The second gap of the optical superlattice 3 cos 4x − 6 cos 8x − 4 cos 10x

An atom on the infinite line has H = −d²/dx² + V with V = 3 cos 4x − 6 cos 8x − 4 cos 10x, of period π, in recoil units. Bound the gap between bands 2 and 3.

Bounds are rounded outwards (lower ones down, upper ones up). Percentages, and bounds on the gap for this V, come from the printed numbers.

V is even, so by Floquet theory gap n lies between the levels aₙ and bₙ that grow out of cos nx and sin nx. Here they are a₂ and b₂, of period π. Subdividing the period proves V ≥ v = −10.6, against −13 from the amplitudes alone.

a₂ is the second level among 1, cos 2x, cos 4x, …, where
V × 1 = 3 cos 4x − 6 cos 8x − 4 cos 10x
V cos 2x = 1.5 cos 2x − 1.5 cos 6x − 2 cos 8x − 3 cos 10x − 2 cos 12x
V cos 4x = 1.5 − 3 cos 4x − 2 cos 6x + 1.5 cos 8x − 3 cos 12x − 2 cos 14x
V cos 6x = −1.5 cos 2x − 2 cos 4x + 1.5 cos 10x − 3 cos 14x − 2 cos 16x
Twice the mean of f(H − E)g, for f and g up to cos 6x, is the matrix

  [−2E, 0, 3, 0]
  [0, 5.5 − E, 0, −1.5]
  [3, 0, 13 − E, −2]
  [0, −1.5, −2, 36 − E]

At E = 5.43 its pivots in Gaussian elimination (exact in sign) are −10.9, 0.0700, 8.40 and −2.05. As two are negative, min–max gives a₂ < 5.43. On the omitted waves H − E ≥ q² + v − E, where q ≥ 8 is the wave number. So the Schur complement is at least the matrix minus Σ uuᵀ/(q² + v − E), with u each wave's column of couplings. For the lower bound take E = 5.21:

omitted | u | denominator
cos 8x | (−6, −2, 1.5, 0) | 64 − 10.6 − 5.21 = 48.19
cos 10x | (−4, −3, 0, 1.5) | 100 − 10.6 − 5.21 = 84.19
cos 12x | (0, −2, −3, 0) | 144 − 10.6 − 5.21 = 128.19
cos 14x | (0, 0, −2, −3) | 196 − 10.6 − 5.21 = 180.19
cos 16x | (0, 0, 0, −2) | 256 − 10.6 − 5.21 = 240.19

The entries that change are
(1, 1): −10.42 − 36/48.19 − 16/84.19 ≈ −11.35709
(1, 2): 0 − 12/48.19 − 12/84.19 ≈ −0.39155
(1, 3): 3 + 9/48.19 ≈ 3.18676
(1, 4): 0 + 6/84.19 ≈ 0.07127
(2, 2): 0.29 − 4/48.19 − 9/84.19 − 4/128.19 ≈ 0.06889
(2, 3): 0 + 3/48.19 − 6/128.19 ≈ 0.01545
(2, 4): −1.5 + 4.5/84.19 ≈ −1.44655
(3, 3): 7.79 − 2.25/48.19 − 9/128.19 − 4/180.19 ≈ 7.65090
(3, 4): −2 − 6/180.19 ≈ −2.03330
(4, 4): 30.79 − 2.25/84.19 − 9/180.19 − 4/240.19 ≈ 30.69667

The pivots become −11.4, 0.0824, 8.44 and 3.61. As only one is negative, a₂ ≥ 5.21.

b₂ is the lowest level among sin 2x, sin 4x, sin 6x, …, where
V sin 2x = −1.5 sin 2x + 4.5 sin 6x + 2 sin 8x − 3 sin 10x − 2 sin 12x
V sin 4x = 3 sin 4x + 2 sin 6x + 1.5 sin 8x − 3 sin 12x − 2 sin 14x
V sin 6x = 4.5 sin 2x + 2 sin 4x + 1.5 sin 10x − 3 sin 14x − 2 sin 16x
V sin 8x = 2 sin 2x + 1.5 sin 4x + 1.5 sin 12x − 3 sin 16x − 2 sin 18x
Up to sin 8x the matrix is

  [2.5 − E, 0, 4.5, 2]
  [0, 19 − E, 2, 1.5]
  [4.5, 2, 36 − E, 0]
  [2, 1.5, 0, 64 − E]

At E = 1.84 its pivots are 0.660, 17.2, 3.25 and −2.81. As one is negative, b₂ < 1.84. For the lower bound take E = 1.68:

omitted | u | denominator
sin 10x | (−3, 0, 1.5, 0) | 100 − 10.6 − 1.68 = 87.72
sin 12x | (−2, −3, 0, 1.5) | 144 − 10.6 − 1.68 = 131.72
sin 14x | (0, −2, −3, 0) | 196 − 10.6 − 1.68 = 183.72
sin 16x | (0, 0, −2, −3) | 256 − 10.6 − 1.68 = 243.72
sin 18x | (0, 0, 0, −2) | 324 − 10.6 − 1.68 = 311.72

The entries that change are
(1, 1): 0.82 − 9/87.72 − 4/131.72 ≈ 0.68703
(1, 2): 0 − 6/131.72 ≈ −0.04555
(1, 3): 4.5 + 4.5/87.72 ≈ 4.55130
(1, 4): 2 + 3/131.72 ≈ 2.02278
(2, 2): 17.32 − 9/131.72 − 4/183.72 ≈ 17.22990
(2, 3): 2 − 6/183.72 ≈ 1.96734
(2, 4): 1.5 + 4.5/131.72 ≈ 1.53416
(3, 3): 34.32 − 2.25/87.72 − 9/183.72 − 4/243.72 ≈ 34.22895
(3, 4): 0 − 6/243.72 ≈ −0.02462
(4, 4): 62.32 − 2.25/131.72 − 9/243.72 − 4/311.72 ≈ 62.25316

The pivots become 0.687, 17.2, 3.78 and 6.88. As none is negative, b₂ ≥ 1.68.

So 3.37 ≤ a₂ − b₂ ≤ 3.75. With other numbers of waves in each sector:

waves | b₂ | a₂ | uncertainty/gap | time
2 | [1.4, 2.6] | [5.17, 5.51] | 43% | 2 ms
3 | [1.67, 1.91] | [5.17, 5.51] | 16% | 2 ms
4 | [1.68, 1.84] | [5.21, 5.43] | 11% | 2 ms
5 | [1.700, 1.735] | [5.23, 5.37] | 4.9% | 2 ms
6 | [1.7028, 1.7044] | [5.243, 5.276] | 0.98% | 2 ms
7 | [1.70285, 1.70350] | [5.24622, 5.24657] | 0.028% | 3 ms
8 | [1.702877, 1.702914] | [5.24623, 5.24646] | 0.0075% | 2 ms
9 | [1.702877, 1.702911] | [5.24623, 5.24635] | 0.0043% | 2 ms
10 | [1.7028779, 1.7028793] | [5.246240, 5.246270] | 0.00089% | 2 ms

The gap therefore lies in [3.5433607, 3.5433921].

Perturbatively, a₂ − b₂ is about twice the amplitude for scattering from wave number −2 to 2. Keeping only forward steps:
−2 → 2: 1.5
Twice that is about 3.00, which is 0.847 times the true value.

Changing one amplitude:

amplitude of cos 10x | a₂ − b₂
4 | [3.54, 3.55]
0 | [3.53, 3.54]
−2 | [3.53, 3.54]
−4 | [3.54, 3.55]
−8 | [3.57, 3.58]
−12 | [3.61, 3.62]